BH⁵⁺ at a bond length of 3, 5dσ state: a lower bound for an excited state, by cutting at its nodes

An electron moves around two fixed nuclei on the z axis: A, of charge 5, at z = −1.5, and B, of charge 1, at z = 1.5. The boron nucleus is A, not B. The electron's distances are a from A and b from B. In atomic units, without the constant Coulomb energy between A and B,
  H = −∇²/2 + V, with V = −5/a − 1/b.
Use the prolate spheroidal coordinates λ = (a + b)/3 and μ = (a − b)/3, and let p = λ² − μ², so that λ ≥ 1, −1 ≤ μ ≤ 1 and V = 8μ/(3p) − 4λ/p. The eigenfunctions with angular momentum 0 about the axis can be taken to be a function of λ times a function of μ. E is the energy of the one with two nodes in λ and two nodes in μ, named here by its united-atom limit. Numerically, E ≈ −0.722363 (computed). The task is to prove E ≥ −0.723 without a basis set.

On functions of λ and μ, 4.5p(H + 0.723) acts as the sum of
  L = −(λ² − 1)∂²/∂λ² − 2λ∂/∂λ + 3.2535λ² − 18λ and
  M = −(1 − μ²)∂²/∂μ² + 2μ∂/∂μ + 12μ − 3.2535μ².
Let F be L's eigenvalue with two nodes, and G be M's with two nodes. If −0.723 is replaced by a higher energy, F + G falls, because p > 0, and it vanishes at E. So the claim is that F + G ≥ 0. Numerically F ≈ −6.8970 and G ≈ 6.9155, so the two lower bounds can afford to lose 0.0185 between them.

To bound an eigenvalue with n nodes, cut the range at any n points. Vanishing there is n conditions, so by the min–max principle the eigenvalue is at least the lowest of the pieces' own lowest eigenvalues, for functions that vanish at the cuts. Nothing is lost if the cuts are at the true nodes. By Barta's inequality, a piece's lowest eigenvalue is at least the infimum of w = Lφ/φ, or Mφ/φ, for any smooth φ that is positive inside it. Take φ to be exp(−S) times a factor that vanishes at the cuts, with separate coefficients in S on each piece. Each round works on one variable, and first tries moving its cuts, if any are free to move. If there are none, or that wins back too little of the loss, it adds a term instead. The terms to try are drawn at random from a short list, with some constants sized from the computed mean of λ on its outermost piece. They are judged by the total over the pieces, since moving the cuts can share out a gain. Optimized values are only computed. The losses come from the printed numbers, as does the final percentage, which is rounded up.

A hydrogen-like 5d orbital with this energy has its radial nodes at r ≈ 1.81 and 4.01. At that distance from the axis in the midplane, λ = √(1 + 4r²/9), so first cut at λ = 1.6 and 2.9.
On 1 ≤ λ ≤ 1.6, with φ = (1.6 − λ) exp(−αλ),
  w = −α²(λ² − 1) + (2α − 18)λ + 3.2535λ² − 2α(λ² − 1)/(1.6 − λ) + 2λ/(1.6 − λ).
The best choice is α ≈ 0.537, for which inf w ≈ −10.9.
On 1.6 ≤ λ ≤ 2.9, with φ = (2.9 − λ)(λ − 1.6) exp(−αλ),
  w = −α²(λ² − 1) + (2α − 18)λ + 3.2535λ² − (2 + 9λ − 6λ²)/((2.9 − λ)(λ − 1.6)) + 2α(4.5 − 2λ)(λ² − 1)/((2.9 − λ)(λ − 1.6)).
The best choice is α ≈ 0.893, for which inf w ≈ −4.1.
On λ ≥ 2.9, with φ = (λ − 2.9) exp(−αλ),
  w = −α²(λ² − 1) + (2α − 18)λ + 3.2535λ² + 2α(λ² − 1)/(λ − 2.9) − 2λ/(λ − 2.9).
The best choice is α ≈ 1.00, for which inf w ≈ −7.3.

First cut μ at the nodes of the united atom's spherical harmonic, μ = −0.58 and 0.58. With only μ in S, some piece has no bound (computed), so include μ² too.
On −1 ≤ μ ≤ −0.58, with φ = (−0.58 − μ) exp(−αμ − βμ²),
  w = 2β(1 − μ²) + (12 − 2α)μ − (4β + 3.2535)μ² − 2α(1 − μ²)/(−0.58 − μ) − 2μ/(−0.58 − μ) − 4βμ(1 − μ²)/(−0.58 − μ) − (1 − μ²)(α + 2βμ)².
The best choice is α ≈ 0.029 and β ≈ −0.728, for which inf w ≈ −7.6.
On −0.58 ≤ μ ≤ 0.58, with φ = (0.58 + μ)(0.58 − μ) exp(−αμ − βμ²),
  w = 2β(1 − μ²) + (12 − 2α)μ − (4β + 3.2535)μ² − (6μ² − 2)/((0.58 + μ)(0.58 − μ)) − 4αμ(1 − μ²)/((0.58 + μ)(0.58 − μ)) − 8βμ²(1 − μ²)/((0.58 + μ)(0.58 − μ)) − (1 − μ²)(α + 2βμ)².
The best choice is α ≈ 0.530 and β ≈ −0.468, for which inf w ≈ 4.1.
On 0.58 ≤ μ ≤ 1, with φ = (μ − 0.58) exp(−αμ − βμ²),
  w = 2β(1 − μ²) + (12 − 2α)μ − (4β + 3.2535)μ² + 2α(1 − μ²)/(μ − 0.58) + 2μ/(μ − 0.58) + 4βμ(1 − μ²)/(μ − 0.58) − (1 − μ²)(α + 2βμ)².
The best choice is α ≈ −1.26 and β ≈ 0.467, for which inf w ≈ 14.2.

Round 1. The bounds lose 4.0 on F and 15 on G, so work on G. The lowest piece is −1 ≤ μ ≤ −0.58. A piece's level rises as it shrinks, so adjust the cuts numerically, towards equal bounds. Rounded, the new cuts are at μ = −0.8707 and −0.2716, and inf w on the pieces is 6.800, 6.808 and 6.805.

Round 2. The bounds lose 4.0 on F and 0.12 on G, so work on F. The lowest piece is 1 ≤ λ ≤ 1.6. A piece's level rises as it shrinks, so adjust the cuts numerically, towards equal bounds. Rounded, the new cuts are at λ = 1.42 and 2.82, and inf w on the pieces is −8.32, −8.45 and −8.43.

Round 3. The bounds lose 1.6 on F and 0.12 on G, so work on F. An attempt to move the cuts gains little. The piece whose bound is furthest below its own computed level is λ ≥ 2.82, where the best S is about λ, for which w is 86.3, 4.7, −8.0, 0.9 and 65.2 at λ = 2.9, 3.2, 3.9, 5.7 and 9.1. Try another term in S:
  term | inf w on each piece
  ln(1 + λ) | −8.06, −7.61, −5.92
  λ² | −8.07, −7.79, −8.43
  ln(λ) | −8.08, −7.51, −5.29
  1/(5 + λ) | −8.06, −7.67, −5.80
On the unbounded piece, λ² or λ³ would send w to −∞, so neither is ever used there, and the last entry in such a row is just the old bound.
Keep ln(λ), which has the highest total, so that S = αλ + β ln(λ).

Round 4. The bounds lose 1.2 on F and 0.12 on G, so work on F. The lowest piece is 1 ≤ λ ≤ 1.42. A piece's level rises as it shrinks, so adjust the cuts numerically, towards equal bounds. Rounded, the new cuts are at λ = 1.3733 and 2.6925, and inf w on the pieces is −7.108, −7.110 and −7.110.

Round 5. The bounds lose 0.21 on F and 0.12 on G, so work on F. An attempt to move the cuts gains little. The piece whose bound is furthest below its own computed level is λ ≥ 2.6925, where the best S is about 1.8037λ − 3.22 ln(λ), for which w is 9.75, −4.83, −7.10, −6.01 and −2.69 at λ = 2.8, 3.1, 3.8, 5.5 and 9. Try another term in S:
  term | inf w on each piece
  λ² | −7.087, −7.049, −7.110
  ln(5 + λ) | −7.087, −7.044, −6.591
  1/λ | −7.088, −7.035, −6.557
Keep 1/λ, which has the highest total, so that S = αλ + β ln(λ) + γ/λ.

Round 6. The bounds lose 0.19 on F and 0.12 on G, so work on F. The lowest piece is 1 ≤ λ ≤ 1.3733. A piece's level rises as it shrinks, so adjust the cuts numerically, towards equal bounds. Rounded, the new cuts are at λ = 1.3658 and 2.6691, and inf w on the pieces is −6.9121, −6.9104 and −6.9116.

Round 7. The bounds lose 0.015 on F and 0.12 on G, so work on G. An attempt to move the cuts gains little. The piece whose bound is furthest below its own computed level is −0.2716 ≤ μ ≤ 1, where the best S is about 1.037μ + 0.36μ², for which w is 16.11, 6.89, 6.86, 6.88 and 6.81 at μ = −0.2, 0.1, 0.4, 0.6 and 0.9. Try another term in S:
  term | inf w on each piece
  ln(1 + μ²) | 6.810, 6.811, 6.879
  ln(2 + μ) | 6.809, 6.811, 6.909
  1/(2 − μ) | 6.810, 6.811, 6.852
  1/(2 + μ) | 6.809, 6.811, 6.917
  μ⁶ | 6.809, 6.811, 6.826
Keep 1/(2 + μ), which has the highest total, so that S = αμ + βμ² + γ/(2 + μ).

Round 8. The bounds lose 0.015 on F and 0.11 on G, so work on G. The lowest piece is −1 ≤ μ ≤ −0.8707. A piece's level rises as it shrinks, so adjust the cuts numerically, towards equal bounds. Rounded, the new cuts are at μ = −0.87117 and −0.27502, and inf w on the pieces is 6.8890, 6.8898 and 6.8896.

Round 9. The bounds lose 0.015 on F and 0.027 on G, so work on G. An attempt to move the cuts gains little. The piece whose bound is furthest below its own computed level is −0.27502 ≤ μ ≤ 1, where the best S is about 2.0312μ + 0.06μ² + 4.6/(2 + μ), for which w is 8.706, 6.893, 6.910, 6.890 and 6.958 at μ = −0.2, 0.1, 0.4, 0.6 and 0.9. Try another term in S:
  term | inf w on each piece
  ln(2 + μ) | 6.8898, 6.8903, 6.9214
  μ⁶ | 6.8897, 6.8904, 6.9049
  ln(2 − μ) | 6.8898, 6.8904, 6.9117
  ln(1 + μ²) | 6.8899, 6.8904, 6.9161
  μ⁴ | 6.8898, 6.8902, 6.9162
Keep ln(2 + μ), which has the highest total, so that S = αμ + βμ² + γ/(2 + μ) + δ ln(2 + μ).

Round 10. The bounds lose 0.015 on F and 0.026 on G, so work on G. The lowest piece is −1 ≤ μ ≤ −0.87117. A piece's level rises as it shrinks, so adjust the cuts numerically, towards equal bounds. Rounded, the new cuts are at μ = −0.87131 and −0.27602, and inf w on the pieces is 6.9137, 6.9134 and 6.9136.

Round 11. The bounds lose 0.015 on F and 0.0021 on G, so work on F. An attempt to move the cuts gains little. The piece whose bound is furthest below its own computed level is λ ≥ 2.6691, where the best S is about 1.69λ − 1.783 ln(λ) + 3.96/λ, for which w is 3.600, −6.846, −6.890, −6.854 and −2.817 at λ = 2.7, 3.1, 3.8, 5.5 and 9. Try another term in S:
  term | inf w on each piece
  λ² | −6.9098, −6.9089, −6.9116
  ln(1 + λ) | −6.9100, −6.9086, −6.8894
  1/(1 + λ) | −6.9099, −6.9087, −6.8926
  λ³ | −6.9098, −6.9090, −6.9116
  1/(5 + λ) | −6.9099, −6.9086, −6.8735
Keep 1/(5 + λ), which has the highest total, so that S = αλ + β ln(λ) + γ/λ + δ/(5 + λ).

The bounds are now about −6.9099 and 6.9134, whose sum is safely positive. So it is enough to prove F ≥ −6.912 and G ≥ 6.912. On each piece, try subsets of the terms, and keep the fewest that leave room for rounding. Round their coefficients one at a time, optimizing the rest again. With these rounded coefficients, each piece's inequality is one for a polynomial on an interval, and is proved by Bernstein subdivision:
  1 ≤ λ ≤ 1.3658: φ = (1.3658 − λ) exp(−S) with S = 5.052λ + 0.3 ln(λ) + 150/(5 + λ) gives w ≥ −6.912
  1.3658 ≤ λ ≤ 2.6691: φ = (2.6691 − λ)(λ − 1.3658) exp(−S) with S = 1.7456λ − 1.64 ln(λ) − 0.5/λ gives w ≥ −6.912
  λ ≥ 2.6691: φ = (λ − 2.6691) exp(−S) with S = 1.6387λ + 5.33/λ + 25/(5 + λ) gives w ≥ −6.912
  −1 ≤ μ ≤ −0.87131: φ = (−0.87131 − μ) exp(−S) with S = 5.0684μ² + 5.25/(2 + μ) + 18.7 ln(2 + μ) gives w ≥ 6.912
  −0.87131 ≤ μ ≤ −0.27602: φ = (0.87131 + μ)(−0.27602 − μ) exp(−S) with S = 1.964μ + 0.05μ² + 0.07 ln(2 + μ) gives w ≥ 6.912
  −0.27602 ≤ μ ≤ 1: φ = (0.27602 + μ) exp(−S) with S = −5.615μ + 0.825μ² + 24.1/(2 + μ) + 25 ln(2 + μ) gives w ≥ 6.912
Hence F + G ≥ 0, and E ≥ −0.723, which is within 0.089% of the computed E.